Spectral gap of a quantum graph with eleven vertices and 18 wires

The wires are AB, AE, AF, AI, BC, BD, BE, CE, CG, DF, DG, DI, EG, FH, GJ, HI, HJ, JK of length 1. The Hamiltonian is −d²/dx², with ψ continuous and outgoing slopes that add up to zero at each vertex, so λ₁ = 0. Bound the gap λ₂. Does an extra wire raise it or lower it?

Bounds are rounded outwards (lower ones down, upper ones up). Percentages and ratios come from the printed bounds.

Cutting JK disconnects the graph, so rearrangement compares it only with an interval of the same length 18 (Nicaise): λ₂ ≥ π²/324 ≥ 0.0304.

From above, take ψ linear on each wire, with A = −2, B = −4, C = −4, D = −1, E = −4, F = 1, G = 0, H = 5, I = 1, J = 8, K = 12.

wire | ℓ | ∫ψ′² | ∫ψ | ∫ψ²
AB | 1 | 4 | −3 | 28/3
AE | 1 | 4 | −3 | 28/3
AF | 1 | 9 | −1/2 | 1
AI | 1 | 9 | −1/2 | 1
BC | 1 | 0 | −4 | 16
BD | 1 | 9 | −5/2 | 7
BE | 1 | 0 | −4 | 16
CE | 1 | 0 | −4 | 16
CG | 1 | 16 | −2 | 16/3
DF | 1 | 4 | 0 | 1/3
DG | 1 | 1 | −1/2 | 1/3
DI | 1 | 4 | 0 | 1/3
EG | 1 | 16 | −2 | 16/3
FH | 1 | 16 | 3 | 31/3
GJ | 1 | 64 | 4 | 64/3
HI | 1 | 16 | 3 | 31/3
HJ | 1 | 9 | 13/2 | 43
JK | 1 | 16 | 10 | 304/3
all | 18 | 197 | 1/2 | 821/3

With its mean removed, λ₂ ≤ 197/(821/3 − (1/2)²/18) = 14184/19703 ≤ 0.7199.

On all such functions, ∫ψ′² − 0.69∫ψ² has the diagonal (3.08, 3.08, 2.31, 3.08, 3.08, 2.31, 3.08, 2.31, 2.31, 2.31, 0.77) and the off-diagonals −1.115 for ℓ = 1. Of its pivots 3.08, 2.68, 1.85, 2.50, −0.301, 7.28, 8.37, 1.76, 1.50, 1.72, 0.047, one is negative, so these functions' gap exceeds 0.69. The rest of a general ψ vanishes at the vertices, adds its energy without a cross term, and costs at least π². By Cauchy–Schwarz, 1/λ₂ ≤ 1/0.69 + 1/π², so λ₂ ≥ 0.6449. Dividing the wires into equal elements, the same two arguments give:

length | nodes | lower | upper | width/upper | time
1 | 11 | 0.668 | 0.717 | 6.8% | 2 ms
1/2 | 29 | 0.675 | 0.688 | 1.9% | 3 ms
1/4 | 65 | 0.6772 | 0.6802 | 0.44% | 6 ms
1/8 | 137 | 0.67759 | 0.67833 | 0.11% | 20 ms

On a wire of length ℓ, a solution of energy k² is fixed by its end values, which allows an exact count. The number of levels below k² is Σ⌊kℓ/π⌋ plus the number of negative Gaussian pivots of the vertex matrix with diagonal Σ cot kℓ and off-diagonals −1/sin kℓ.

Here every kℓ is below π, so only the pivots count.

k | pivots, A to K | count
0.82324 | 3.71, 3.21, 2.20, 2.98, −0.614, 6.27, 9.16, 2.08, 1.65, 2.01, 4.7×10⁻⁶ | 1
0.82325 | 3.71, 3.21, 2.20, 2.98, −0.614, 6.27, 9.16, 2.08, 1.65, 2.01, −3.7×10⁻⁵ | 2

The count alone gives 0.677724 ≤ λ₂ ≤ 0.677741, and its lower bound is 22 times the first one.

An extra wire adds both a connection and some length. The same count is repeated for four of the 55 pairs of vertices, starting where the trial ψ differs most.

added | ℓ | trial ψ at its vertices | new λ₂ ≥ | new λ₂ ≤ | change of midpoint
BK | 1 | −4, 12 | 0.85937 | 0.85938 | +27%
BK | 3 | −4, 12 | 0.52769 | 0.52770 | −22%
BK | 8 | −4, 12 | 0.15047 | 0.15048 | −78%
DJ | 1 | −1, 8 | 0.75739 | 0.75740 | +12%
DJ | 3 | −1, 8 | 0.57437 | 0.57438 | −15%
DJ | 8 | −1, 8 | 0.17775 | 0.17776 | −74%
GH | 1 | 0, 5 | 0.69439 | 0.69440 | +2.5%
GH | 3 | 0, 5 | 0.61387 | 0.61388 | −9.4%
GH | 8 | 0, 5 | 0.18287 | 0.18288 | −73%
AC | 1 | −2, −4 | 0.66016 | 0.66017 | −2.6%
AC | 3 | −2, −4 | 0.57561 | 0.57562 | −15%
AC | 8 | −2, −4 | 0.18062 | 0.18063 | −73%

Among these, the largest rise is 27%, for BK of length 1, and the largest fall is 78%, for BK of length 8.